Order of two Bloch levels at Γ in a simple cubic lattice with space group P4̄3n

A particle in the infinite continuum has H = −∇² + V, with

V = 0.1 C₁ − 0.1 C₂ + 0.2 C₃ + 0.2 C₄
C₁ = cos(x + y) + cos(x − y) + cyclic
C₂ = cos 2x + cos 2y + cos 2z
C₃ = cos 2x cos y − cos 2x cos z + cyclic
C₄ = sin 2x sin y sin z + cyclic

Lengths are in units of a/2π and energies of (2πħ/a)²/2m, for a cube of side a. Reciprocal vectors G = (h, j, l) have integer entries, and |G|² = h² + j² + l².

At Bloch vector k = (0, 0, 0), sector A is even under (x, y, z) → (−y + π, −x + π, z + π) and (z, x, y). Sector B is even under (z, −x, −y), and odd under (y + π, x + π, z + π). Bound their lowest levels, E_A and E_B, and Δ = E_B − E_A. “+ cyclic” adds the two images, under x → y → z → x, of all the terms before it in its sum.

Bounds are rounded outwards (lower ones down, upper ones up). Percentages, and bounds on Δ for this V, come from the printed numbers.

Term by term V ≥ −(0.1×6 + 0.1×3 + 0.2×6 + 0.2×3) = −2.7, and subdividing the cell proves V ≥ v = −1.11.

Sector A has symmetrized waves of kinetic energy 0, 2, 4, …, of which eleven are needed.

function | kinetic energy t | mean square
f₁ = 1 | 0 | 1
f₂ = cos(x + y) + cos(x − y) + cyclic | 2 | 3
f₃ = cos 2x + cos 2y + cos 2z | 4 | 3/2
f₄ = cos 2x cos y − cos 2x cos z + cyclic | 5 | 3/2
f₅ = cos 2x cos y cos z + cyclic | 6 | 3/8
f₆ = sin 2x sin y sin z + cyclic | 6 | 3/8
f₇ = cos(2x + 2y) + cos(2x − 2y) + cyclic | 8 | 3
f₈ = cos 3x cos y + cos 3x cos z + cyclic | 10 | 3/2
f₉ = sin 2x sin 2y sin 2z | 12 | 1/8
f₁₀ = cos 3x cos 2y − cos 3x cos 2z + cyclic | 13 | 3/2
f₁₁ = sin 3x sin 2y sin z + sin 3x sin y sin 2z + cyclic | 14 | 3/4

C₁f₁ = f₂
C₂f₁ = f₃
C₃f₁ = f₄
C₄f₁ = f₆
Vf₁ = 0.1 f₂ − 0.1 f₃ + 0.2 f₄ + 0.2 f₆
C₁f₂ = 3 f₁ + 2 f₂ + 2 f₃ + 4 f₅ + (1/2) f₇
C₂f₂ = f₂ + 2 f₅ + f₈
C₃f₂ = −(3/2) f₄ + (1/2) f₁₀
C₄f₂ = f₆ + (3/2) f₉ + (1/2) f₁₁
Vf₂ = 0.3 f₁ + 0.1 f₂ + 0.2 f₃ − 0.3 f₄ + 0.2 f₅ + 0.2 f₆ + 0.05 f₇ − 0.1 f₈ + 0.3 f₉ + 0.1 f₁₀ + 0.1 f₁₁

So f₁ has energy θ = 0, and squared couplings (after normalization) w₂ = 0.1²×3 = 0.03, w₃ = 0.1²×(3/2) = 0.015, w₄ = 0.2²×(3/2) = 0.06 and w₆ = 0.2²×(3/8) = 0.015. Orthogonal to f₁ and f₂, H ≥ t + v ≥ 4 − 1.11 = 2.89. So E = −0.0406 is a lower bound if the Schur complement of H − E on f₁ and f₂ is nonnegative. Each other function lowers that by at most the product of its couplings over t + v − E, which leaves [[a, b], [b, c]], with
a = 0.0406 − 0.015/2.9306 − 0.06/3.9306 − 0.015/4.9306 ≥ 0.01717
c = 6.4218 − 0.06/2.9306 − 0.135/3.9306 − 0.03/4.9306 − 0.0075/6.9306 − 0.015/8.9306 − 0.01125/10.9306 − 0.015/11.9306 − 0.0075/12.9306 ≥ 6.35526
|b| = |0.3 + 0.03/2.9306 + 0.09/3.9306 − 0.015/4.9306| ≤ 0.3301
As a > 0 and ac ≥ b², E_A ≥ −0.0406. From above, f₁ + u f₂ has energy (0.6 u + 6.3 u²)/(1 + 3 u²), and u = −0.047 gives E_A ≤ −0.0141.

Sector B starts at t = 1, 3, 3, …, of which twelve are needed.

function | t | mean square
g₁ = cos x + cos y + cos z | 1 | 3/2
g₂ = cos x cos y cos z | 3 | 1/8
g₃ = sin x sin y sin z | 3 | 1/8
g₄ = cos 2x cos y + cos 2x cos z + cyclic | 5 | 3/2
g₅ = cos 3x + cos 3y + cos 3z | 9 | 3/2
g₆ = cos 2x cos 2y cos z + cyclic | 9 | 3/8
g₇ = sin 2x sin 2y sin z + cyclic | 9 | 3/8
g₈ = cos 3x cos y − cos 3x cos z + cyclic | 10 | 3/2
g₉ = cos 3x cos y cos z + cyclic | 11 | 3/8
g₁₀ = sin 3x sin y sin z + cyclic | 11 | 3/8
g₁₁ = cos 3x cos 2y cos z − cos 3x cos y cos 2z + cyclic | 14 | 3/4
g₁₂ = sin 3x sin 2y sin 2z + cyclic | 17 | 3/8

C₁g₁ = 2 g₁ + 6 g₂ + g₄
C₂g₁ = (1/2) g₁ + g₄ + (1/2) g₅
C₃g₁ = (1/2) g₈
C₄g₁ = (3/2) g₃ + g₇ + (1/2) g₁₀
Vg₁ = 0.15 g₁ + 0.6 g₂ + 0.3 g₃ − 0.05 g₅ + 0.2 g₇ + 0.1 g₈ + 0.1 g₁₀
C₁g₂ = (1/2) g₁ + (1/2) g₄ + (1/2) g₆
C₂g₂ = (3/2) g₂ + (1/2) g₉
C₃g₂ = −(1/4) g₈ + (1/4) g₁₁
C₄g₂ = (1/8) g₇ + (1/8) g₁₂
Vg₂ = 0.05 g₁ − 0.15 g₂ + 0.05 g₄ + 0.05 g₆ + 0.025 g₇ − 0.05 g₈ − 0.05 g₉ + 0.05 g₁₁ + 0.025 g₁₂

Here θ = 1 + 0.15 = 1.15, and w₂ = 0.6²/12 = 0.03, w₃ = 0.3²/12 = 0.0075, w₅ = 0.05² = 0.0025, w₇ = 0.2²/4 = 0.01, w₈ = 0.1² = 0.01 and w₁₀ = 0.1²/4 = 0.0025. Keeping g₁ and g₂, with E = 1.119 below 3 − 1.11:
a = 0.031 − 0.0075/0.771 − 0.0125/6.771 − 0.01/7.771 − 0.0025/8.771 ≥ 0.01785
c = 0.14425 − 0.0025/2.771 − (1/1280)/6.771 − 0.0025/7.771 − 0.000625/8.771 − 0.00125/11.771 − (1/6400)/14.771 ≥ 0.14272
|b| = |0.05 − 0.00125/6.771 + 0.005/7.771| ≤ 0.05046
As a > 0 and ac ≥ b², E_B ≥ 1.119. From above, g₁ + u g₂ has energy (1.15 + 0.1 u + 0.2375 u²)/(1 + (1/12) u²), and u = −0.35 gives E_B ≤ 1.1326.

So far 1.1331 ≤ Δ ≤ 1.1732, which already puts A lower. Now let P project on a sector's n functions of least kinetic energy, listed above or not. Ritz's upper bound ignores the rest. Schur's lower bound keeps the couplings to them, but lowers V to −1.11 among them. Aronszajn's lowers W = V + 1.11 ≥ 0 to WP(PWP)⁻¹PW, and also bounds the second level, which Temple's inequality needs.

sector | n | Ritz (upper) | Schur | Aronszajn | Temple | (upper − best lower)/splitting | time
A | 1 | 0.000 | −0.056 | −0.053 | −0.127 | 4.6% | 4 ms
A | 3 | −0.018 | −0.040 | −0.039 | −0.059 | 1.8% | 4 ms
A | 7 | −0.035275 | −0.035357 | −0.035355 | −0.035700 | 0.0069% | 4 ms
A | 18 | −0.0353486 | −0.0353500 | −0.0353500 | −0.0353612 | 0.00012% | 5 ms
B | 1 | 1.150 | 1.099 | 1.101 | 1.065 | 4.2% | 4 ms
B | 3 | 1.1289 | 1.1251 | 1.1251 | 1.1126 | 0.33% | 4 ms
B | 7 | 1.1276 | 1.1254 | 1.1254 | 1.1177 | 0.19% | 4 ms
B | 16 | 1.12563745 | 1.12563652 | 1.12563652 | 1.12562643 | 8.0×10⁻⁵% | 5 ms

Hence 1.16098512 ≤ Δ ≤ 1.16098745, and A is lower. Among all the levels at this k (uncertified), E_A is band 1 and E_B is band 7.

First-order perturbation theory gives Δ = 1.15. Second order gives 0 − 0.03/2 − 0.015/4 − 0.06/5 − 0.015/6 ≈ −0.0333 for A, which is provably too high, by about 0.18% of |Δ|. For B it gives 1.15 − 0.0375/2 − 0.0125/8 − 0.01/9 − 0.0025/10 ≈ 1.1283, which is provably too high, by about 0.23% of |Δ|.

By Hellmann–Feynman, ⟨C⟩ is a level's slope in that term's amplitude. Every term has mean 0 in f₁. The means in the converged states are uncertified, and the last column is proved.

term | mean in state A | in g₁ | in state B | Δ without the term
C₁ | −0.30 | 2 | 1.63 | [0.959, 0.960]
C₂ | 0.09 | 1/2 | 0.52 | [1.20, 1.21]
C₃ | −0.15 | 0 | −0.02 | [1.14, 1.15]
C₄ | −0.02 | 0 | −0.05 | [1.16, 1.17]